Lowest level of a polyomino of 15 squares with repulsive walls

· · A B · ·
C D E F G H
I J · K L M
N O · · · ·

In the union of these 15 unit squares, a particle has the energy ∫|∇ψ|² + ∮αψ², so that ∂ψ/∂n + αψ = 0 on the boundary. Here α = 3 on every wall. Bound the lowest eigenvalue λ, in the continuum. How does λ respond to a change of one wall?

Bounds are rounded outwards (lower ones down, upper ones up). Gaps come from the printed bounds.

A constant ψ gives λ ≤ (3×22)/15 = 22/5. Along a straight run of squares, the energy per unit probability is at least the lowest level of an interval with the same length and end coefficients.

direction | runs | length | α at the ends | level ≥
along x | AB, IJ, NO | 2 | 3, 3 | 1.421
along x | CDEFGH | 6 | 3, 3 | 0.222
along x | KLM | 3 | 3, 3 | 0.741
along y | AE, GL, HM | 2 | 3, 3 | 1.421
along y | BFK, CIN, DJO | 3 | 3, 3 | 0.741

No square's two runs are cheaper than C's, so slicing gives λ ≥ 0.963.

From above, try a piecewise bilinear ψ with these corner values:

 ·  ·  2  5  1  ·  ·
 1  2  6 15  9  6  2
 2  7  4  8 20 16  5
 2  6  2  2  7  6  2
 1  2  1  ·  ·  ·  ·

Summed over A to O, ∫|∇ψ|² = (546 + 640 + 124 + 64 + 400 + 402 + 736 + 640 + 124 + 88 + 1024 + 840 + 640 + 84 + 84)/6 = 3218/3 and ∫ψ² = (2028 + 2344 + 382 + 832 + 2644 + 6204 + 6220 + 2200 + 712 + 856 + 3580 + 5820 + 2200 + 312 + 312)/36 = 18323/18. The integral of ψ² is 1090/3 where α = 3. So λ ≤ 38928/18323 ≤ 2.125.

Hersch's method gives each shared edge its own number p, and adds p∫ψ² over that edge to the energy on one side and −p∫ψ² on the other, which changes nothing in total. Each square then separates into intervals with these Robin coefficients at their ends (α at walls), and λ is at least the lowest square's level. The table gives each interval's two coefficients and its ground state, with rounded constants and coordinates measured within the square, and adds up the exact levels, each rounded down.

square | x ends: ground state | y ends: ground state | level ≥
A | (3, −0.12): sin(1.11x + 0.35) | (−0.49, 3): sin(0.746(1−y) + 0.24) | 1.229 + 0.556 = 1.785
B | (0.12, 3): sin(1.27(1−x) + 0.40) | (−0.67, 3): sin(0.423(1−y) + 0.14) | 1.602 + 0.179 = 1.781
C | (3, −0.35): sin(0.909x + 0.29) | (−0.28, 3): sin(0.977(1−y) + 0.31) | 0.826 + 0.954 = 1.780
D | (0.35, −0.38): cosh(0.406x + 1.3) | (0.37, 3): sin(1.39(1−y) + 0.44) | −0.165 + 1.945 = 1.780
E | (0.38, −0.49): cosh(0.554x + 0.84) | (3, 0.49): sin(1.45y + 0.45) | −0.308 + 2.095 = 1.787
F | (0.49, 0.26): cos(0.834x − 0.53) | (0.53, 0.67): cos(1.04y − 0.47) | 0.695 + 1.085 = 1.780
G | (−0.26, 0.59): cos(0.399x + 0.58) | (0.13, 3): sin(1.27(1−y) + 0.40) | 0.158 + 1.617 = 1.775
H | (−0.59, 3): sin(0.593(1−x) + 0.20) | (0.01, 3): sin(1.20(1−y) + 0.38) | 0.351 + 1.437 = 1.788
I | (3, −0.25): sin(1.00x + 0.32) | (0.58, 0.28): cos(0.886y − 0.58) | 1.007 + 0.784 = 1.791
J | (0.25, 3): sin(1.34(1−x) + 0.42) | (0.58, −0.37): sinh(0.0656y + 0.11) | 1.786 − 0.005 = 1.781
K | (3, −0.07): sin(1.15x + 0.36) | (3, −0.53): sin(0.690y + 0.23) | 1.311 + 0.475 = 1.786
L | (0.07, 0.58): cos(0.751x − 0.093) | (3, −0.13): sin(1.10y + 0.35) | 0.563 + 1.213 = 1.776
M | (−0.58, 3): sin(0.610(1−x) + 0.20) | (3, −0.01): sin(1.19y + 0.38) | 0.372 + 1.406 = 1.778
N | (3, 0): cos(1.19(1−x)) | (3, −0.58): sin(0.610y + 0.20) | 1.421 + 0.372 = 1.793
O | (0, 3): cos(1.19x) | (3, −0.58): sin(0.610y + 0.20) | 1.421 + 0.372 = 1.793

Hence λ ≥ 1.775, set by G. Subdividing tightens this. Each row below uses the optimal p on its grid for the lower bound, and Rayleigh–Ritz with piecewise biquadratic functions for the upper one. Graded parts grow as 1:3:5:… from both ends.

parts per side | numbers p | functions | lower | upper | gap/upper | time
1 | 19 | 83 | 1.782 | 1.857 | 4.0% | 9 ms
2 equal | 98 | 285 | 1.827 | 1.853 | 1.4% | 20 ms
4 graded | 436 | 1049 | 1.8431 | 1.8511 | 0.43% | 50 ms
8 graded | 1832 | 4017 | 1.8487 | 1.8509 | 0.12% | 0.2 s
16 graded | 7504 | 15713 | 1.85034 | 1.85089 | 0.030% | 0.7 s

With a single wall changed, the same two methods give these enclosures of λ, for seven of the twelve walls.

wall | α | lower | upper
left of K | 3 → 0 | 1.667 | 1.669
right of B | 3 → 0 | 1.688 | 1.691
left of CIN | 3 → 0 | 1.175 | 1.176
bottom of NO | 3 → 0 | 1.611 | 1.612
left of A | 3 → 0 | 1.744 | 1.746
top of CD | 3 → 0 | 1.454 | 1.456
right of HM | 3 → 0 | 1.558 | 1.559